Sturmian bounds for H₁₀⁹⁺ as a centred octagonal pyramid

Nucleus 1 (charge 1) is at (0,0,0); nuclei 2–9 (charge 1) are at height z = 0, 3 from the z axis, at azimuths 0°, 45°, …, 315°; nucleus 10 (charge 1) is at (0,0,3.6). They are held fixed. An electron in ℝ³, at distances r₁, …, r₁₀ from them, has H = −½Δ − 1/r₁ − … − 1/r₁₀ in atomic units. We enclose its ground energy E.

Bounds are rounded outwards (lower ones down, upper ones up), and the ratios Mv/v up for E's lower bound and down for its upper one. Gaps and percentages of −E come from the printed bounds.

The point group C₈v makes the sites within {2–9} equivalent. The table gives the distances Rᵢⱼ, the potential of the other charges Zⱼ, and ⟨H⟩ (rounded up) in each nucleus's own 1s orbital. Distances, overlaps and matrices are shown rounded, but used unrounded.
site | to 1 | to 2–9 | to 10 | Σ Zⱼ/Rᵢⱼ | 1s energy
1 | – | 3 (×8) | 3.6 | 2.94 | −3.41
2 | 3 | 2.30 (×2), 4.24 (×2), 5.54 (×2), 6 | 4.69 | 2.42 | −2.88
10 | 3.6 | 4.69 (×8) | – | 1.98 | −2.48
Site 1 gives E ≤ −3.41, and merging all 10 units of charge gives E ≥ −50.

In the inner product of −½Δ + k²/2, k/rᵢ = Σₙ Pᵢₙ/n, where Pᵢₙ projects on the n² Sturmians of shell n about site i (hydrogen orbitals, all with exponent k). So H ≥ −k²/2 exactly when K = Σ ZᵢPᵢₙ/n is at most k (Birman–Schwinger). Past shell N, replacing 1/n by 1/(N+1) raises K and gives a lower bound on E, while replacing it by 0 gives an upper bound. As Σₙ Pᵢₙ = 1, either leaves a finite matrix.

For N = 1, K ≤ 5 + ½Σ ZᵢPᵢ₁, and that sum's nonzero eigenvalues are those of Mᵢⱼ = S(Rᵢⱼ)Zⱼ, with the overlap S(R) = (1+kR)e^(−kR). For a positive v, the top one lies between the least and greatest (Mv)ᵢ/vᵢ (Collatz–Wielandt). At k = 5.6, S(2.30) = 3.6×10⁻⁵ and the rest are under 0.0005. With v = 1 the greatest ratio is 1.001. So K ≤ 5 + 1.001/2 ≤ 5.6, and E ≥ −15.68.
For the upper bound, K ≥ Σ ZᵢPᵢ₁. At k = 1.42, S(2.30) = 0.163, S(3) = 0.074, S(3.6) = 0.037, S(4.24) = 0.017, S(4.69) = 0.0099, S(5.54) = 0.0034 and S(6) = 0.0019. Here are M, with its columns summed over equivalent sites, and a v:
M | 1 | 2–9 | 10 | v | Mv/v
1 | 1 | 0.594 | 0.037 | 1 | 1.594
2 | 0.074 | 1.370 | 0.010 | 1 | 1.443
10 | 0.037 | 0.079 | 1 | 0 | –
So K reaches 1.443 ≥ 1.42, and E ≤ −1.0082.

More shells, with k tuned, give these bounds in interval arithmetic. Only functions invariant under C₈v are needed, as the ground state is positive.
N | functions | tail 10/(N+1) | lower | upper | gap/(−E) | time
1 | 3 | 5 | −15.2 | −1.0 | 408% | 20 ms
2 | 10 | 10/3 | −8.01 | −1.49 | 187% | 10 ms
3 | 22 | 5/2 | −5.32 | −2.02 | 95% | 20 ms
4 | 40 | 2 | −4.13 | −2.50 | 47% | 20 ms
6 | 98 | 10/7 | −3.55 | −3.28 | 7.8% | 20 ms
8 | 192 | 10/9 | −3.501 | −3.450 | 1.5% | 50 ms
12 | 540 | 10/13 | −3.487 | −3.474 | 0.37% | 0.3 s
16 | 1160 | 10/17 | −3.4836 | −3.4788 | 0.14% | 1.5 s
19 | 1854 | 1/2 | −3.4829 | −3.4798 | 0.089% | 3.8 s
From N = 12 to 19 the gap falls like N^−3.1. The upper bound passes site 1's −3.41 by N = 8. An uncertified Ritz calculation in 466 Gaussians gives −3.4816.

A cut only misprices the weight beyond it. Here, uncertified, are the N = 19 trial state's weights ⟨Pᵢₙ⟩ in percent, the Gaussians' ⟨1/rᵢ⟩ = −∂E/∂Zᵢ, and the same derivative of the N = 2 lower bound.
site | n=1 | 2 | 3 | 4 | 5 | 6 | 7 | 8 | n>8 | ⟨1/rᵢ⟩ | at N=2
1 | 36.3 | 32.4 | 17.5 | 8.8 | 3.6 | 0.7 | 0.2 | 0.1 | 0.4 | 0.930 | 1.36
2 | 1.5 | 4.1 | 10.5 | 20.5 | 26.7 | 21.1 | 9.2 | 2.7 | 3.7 | 0.348 | 1.66
10 | 0.1 | 0.4 | 2.6 | 10.3 | 25.3 | 33.9 | 20.1 | 2.8 | 4.5 | 0.272 | 1.33
So ⟨−½Δ⟩ ≈ −3.482 + 0.930 + 8×0.348 + 0.272 ≈ 0.50. Cutting only some sites from 12 shells to 2 drops the lower bound from −3.487 to −7.064 for {2–9} (103% of −E), −3.744 for {10} (7.4%) and −3.520 for {1} (0.95%).

Changing the charge of {10}, at N = 12:
charge | E
0.25 | [−3.286, −3.274]
0.5 | [−3.352, −3.340]
0.75 | [−3.419, −3.407]
1 | [−3.487, −3.474]
1.25 | [−3.555, −3.543]
1.5 | [−3.626, −3.613]
E is concave in it, with slope −⟨1/r₁₀⟩. So the chords from 1 to 0.25 and 1.5 prove 0.25 ≤ ⟨1/r₁₀⟩ ≤ 0.304.